Temple's inequality for a quadratic-plus-quartic potential in three dimensions

(a) A particle in three dimensions has H = −∇² + V with V = 2r⁴ + r²/2 (ħ²/2m = 1). E₀ is its lowest energy. Enclose E₀ from the mean and variance of H in simple states, with a proved bound on the next level.
(b) E₀ is its lowest energy with angular momentum ℓ = 3. The rest is as in (a).

Bounds are rounded outwards (lower ones down, upper ones up), and energy variances are rounded up. Gaps and percentages come from the rounded numbers as printed.

(a) The ground state has no node, so work among radial states. Here ∇²ψ = ψ″ + 2ψ′/r, with weight r².

Let E₁ be the next level in this sector. The harmonic potential V₀ = 25r²/4 has levels eₙ = (5/2)(4n + 3). Since
  V − V₀ + 25/6 = 2r⁴ − 23r²/4 + 25/6 = 2(r² − 23/16)² + 13/384 ≥ 0
min–max gives E₁ ≥ 35/2 − 25/6 = 40/3.

If E₁ ≥ ρ, then (H − E₀)(H − ρ) ≥ 0, so a state of mean energy η < ρ and variance σ² gives Temple's bounds η − σ²/(ρ − η) ≤ E₀ ≤ η. Take ρ = 40/3.

For ψ = φ = e^(−5r²/4), (H − 15/2)ψ = (2r⁴ − 23r²/4)φ. Averaging over the normalized φ², ⟨rⁿ⁺²⟩/⟨rⁿ⟩ = (n + 3)/5, so ⟨r²⟩ = 3/5, ⟨r⁴⟩ = 3/5, ⟨r⁶⟩ = 21/25 and ⟨r⁸⟩ = 189/125. Then
  (ψ, (H − 15/2)ψ) = ⟨2r⁴ − 23r²/4⟩ = 6/5 − 69/20 = −9/4
  ‖(H − 15/2)ψ‖² = ⟨4r⁸ − 23r⁶ + 529r⁴/16⟩ = 756/125 − 483/25 + 1587/80 = 13131/2000
so η = 15/2 − 9/4 = 21/4 and σ² = 13131/2000 − (9/4)² = 1503/1000. Thus E₀ ≥ 21/4 − (1503/1000)/(40/3 − 21/4) > 5.0640.

For ψ = (1 + 2r²/3)φ with φ = e^(−3r²/2), (H − 5)ψ = (4r⁶/3 − 11r⁴/3 + 13r²/6)φ. Averaging over the normalized φ², ⟨rⁿ⁺²⟩/⟨rⁿ⟩ = (n + 3)/6, so ⟨r²⟩ = 1/2, ⟨r⁴⟩ = 5/12, ⟨r⁶⟩ = 35/72, ⟨r⁸⟩ = 35/48, ⟨r¹⁰⟩ = 385/288 and ⟨r¹²⟩ = 5005/1728. Then
  ‖ψ‖² = ⟨4r⁴/9 + 4r²/3 + 1⟩ = 5/27 + 2/3 + 1 = 50/27
  (ψ, (H − 5)ψ) = ⟨8r⁸/9 − 10r⁶/9 − 20r⁴/9 + 13r²/6⟩ = 35/54 − 175/324 − 25/27 + 13/12 = 43/162
  ‖(H − 5)ψ‖² = ⟨16r¹²/9 − 88r¹⁰/9 + 173r⁸/9 − 143r⁶/9 + 169r⁴/36⟩ = 5005/972 − 4235/324 + 6055/432 − 5005/648 + 845/432 = 635/1944
so η = 5 + (43/162)/(50/27) = 1543/300 and σ² = (635/1944)/(50/27) − (43/300)² < 0.156. Thus E₀ ≥ 1543/300 − 0.156/(40/3 − 1543/300) = 3587/700 > 5.1242.

So 5.1242 ≤ E₀ ≤ 5.1434, a gap of 0.37% of the zero-point energy. Numerically (uncertified) E₀ ≈ 5.13812. On the same scale the lower bounds 5.0640 and 5.1242 miss it by 1.4% and 0.27%, and the upper bounds 5.2500 and 5.1434 by 2.2% and 0.10%. With the numerical E₁ ≈ 15.28 for ρ, the last state would give about 5.12794 (uncertified).

(b) Writing ψ = r³Yf(r), with Y a spherical harmonic, makes f a radial function in 9 dimensions, with ∇²f = f″ + 8f′/r and weight r⁸.

The harmonic potential V₀ = 9r² has levels eₙ = 3(4n + 9). Since
  V − V₀ + 73/8 = 2r⁴ − 17r²/2 + 73/8 = 2(r² − 17/8)² + 3/32 ≥ 0
min–max gives E₁ ≥ 39 − 73/8 = 239/8.

Take ρ = 239/8.

For f = φ = e^(−3r²/2), (H − 27)f = (2r⁴ − 17r²/2)φ. Averaging over the normalized φ², ⟨rⁿ⁺²⟩/⟨rⁿ⟩ = (n + 9)/6, so ⟨r²⟩ = 3/2, ⟨r⁴⟩ = 11/4, ⟨r⁶⟩ = 143/24 and ⟨r⁸⟩ = 715/48. Then
  (f, (H − 27)f) = ⟨2r⁴ − 17r²/2⟩ = 11/2 − 51/4 = −29/4
  ‖(H − 27)f‖² = ⟨4r⁸ − 34r⁶ + 289r⁴/4⟩ = 715/12 − 2431/12 + 3179/16 = 891/16
so η = 27 − 29/4 = 79/4 and σ² = 891/16 − (29/4)² = 25/8. Thus E₀ ≥ 79/4 − (25/8)/(239/8 − 79/4) = 6299/324 > 19.44.

So 19.44 ≤ E₀ ≤ 19.75, a gap of 1.6% of the height above the bottom of the well. Numerically (uncertified) E₀ ≈ 19.607. On the same scale the lower bound misses it by 0.85%, and the upper by 0.73%. With the numerical E₁ ≈ 33.07 for ρ, this state would give about 19.515 (uncertified).